20 + 4 unequal charges on the sphere S³ with the inverse-cube repulsion 1/r³

24 classical particles lie on the unit sphere in ℝ⁴: 20 of kind A with charge q = 1 and 4 of kind B with charge q = 3. A pair at chord distance r has the energy qq′ times 1/r³. Enclose the lowest total energy E₀.

Bounds are rounded outwards (lower ones down, upper ones up). Unless stated otherwise, gaps come from the printed bounds, and shares of the gap are rounded so that they add up.

With t = x·y = 1 − r²/2, two unit charges have f(t) = 1/(2 − 2t)^(3/2). The zonal polynomials of S³ are P₁ = t, P₂ = (4t² − 1)/3, P₃ = 2t³ − t, P₄ = (16t⁴ − 12t² + 1)/5, … By the addition theorem, Σ_ij z_i z_j P_k(t_ij) ≥ 0 for any weights z.

First take z = q. Then any h = Σ c_k P_k ≤ f with c₁, c₂, … ≥ 0 gives E₀ ≥ [1024c₀ − 56h(1)]/2, as Σq = 32 and Σq² = 56. That is the Delsarte–Yudin problem for M = 128/7 ≈ 18.286 equal particles. If their low multipoles vanished, a particle's partners would have Σ t^j = M⟨t^j⟩ − 1, with the uniform average ⟨t^j⟩, that is −1, 3.5714, −1, 1.2857, −1, … The best h of degree m touches f at the nodes t of their Gauss or Radau rule, with weights w, and proves 28 Σ w f. The table uses the unrounded t and w.
m | t (w) | f(t) | lower bound
1 | −0.058 (17.29) | 0.3250 | 157.2
2 | −1 (3.22), 3/19 (14.06) | 0.1250, 0.4575 | 191.4
3 | −0.567 (7.6), 0.341 (9.69) | 0.1802, 0.6613 | 217.7
4 | −1 (0.82), −0.437 (7.9), 0.381 (8.57) | 0.1250, 0.2053, 0.7267 | 222.6

A single h touches f at the same t for all pairs, whatever their charges. Instead give pairs of the kinds a and b their own h_ab = c_ab + Σ G_k[a, b] P_k ≤ f. If the matrices G_k are positive semidefinite, each multipole term T_k = ½ Σ_ij q_i q_j G_k[a_i, a_j] P_k(t_ij) is nonnegative, and E is a constant plus Σ_pairs qq′(f − h_ab) + Σ T_k. A certificate of degree 4, checked in interval arithmetic, is
h_AA = 0.6615 + 1.261 P₁ + 1.261 P₂ + 0.89 P₃ + 0.353 P₄
h_AB = 0.6025 + 1.006 P₁ + 0.866 P₂ + 0.481 P₃ + 0.138 P₄
h_BB = 0.5399 + 0.805 P₁ + 0.595 P₂ + 0.26 P₃ + 0.054 P₄
The G_k pass an exact positivity test, with determinants 0.0031, 0.00034, 3.9×10⁻⁵, 1.8×10⁻⁵. The constant is qq′c_ab for each pair, less ½q² Σ_k G_k[a, a] for each particle:
E₀ ≥ 190 × 0.6615 + 240 × 0.6025 + 54 × 0.5399 − 10 × 3.765 − 18 × 1.714 = 230.9376.

Semidefinite programs give the best certificates. The middle columns are the dual optimum's nearest shell with at least 0.05 partners, as t (partners), and are uncertified.
degree | A around A | A around B | B around B | lower bound | seconds
1 | −0.012 (19) | −0.075 (20) | −0.141 (3) | 157.8 | 0.09
2 | 0.227 (14.68) | 0.131 (17.68) | 0.024 (1.95) | 193.0 | 0.1
4 | 0.519 (7.67) | 0.333 (11.58) | 0.114 (1.48) | 231.11 | 0.2
5 | 0.539 (6.64) | 0.363 (11.39) | 0.116 (0.98) | 233.95 | 0.3
6 | 0.533 (7.04) | 0.376 (10.04) | 0.169 (1.46) | 234.20 | 0.3
10 | 0.535 (6.9) | 0.375 (10.3) | 0.171 (1.31) | 234.26 | 0.6
18 | 0.535 (6.88) | 0.375 (10.32) | 0.171 (1.3) | 234.27 | 1.0

The best of 800 numerical descents has its nearest pairs in these ranges (up to four in a row).
pairs | t (partners) | energy of all such pairs
A around A | 0.56 to 0.52 (6), 0.39 (1), −0.09 (2), −0.22 to −0.26 (6) | 105.50
A around B | 0.39 (10), −0.39 (10) | 114.80
B around B | 0 (2), −1 (1) | 14.98
So 234.27 ≤ E₀ ≤ 235.28. Relative to the upper bound, the gap is 5.4% with a single h of degree 4, and with matrices 33% at degree 1, 18% at 2, 1.8% at 4, 0.57% at 5, 0.46% at 6, 0.43% at 10 and 0.43% at 18.

From unrounded values, the last gap comes from T₄ (56%), f − h on AA pairs (24%), f − h on BB pairs (11%), T₁₆ (3%) and other terms, each no larger (6% in all). In the degree-18 certificate, the top eigenvectors of G₁, G₂, …, times the charges, weight a B 2.29, 1.9, 1.41, 0.81, −0.04, −1.64 times as much as an A, against the charge ratio 3.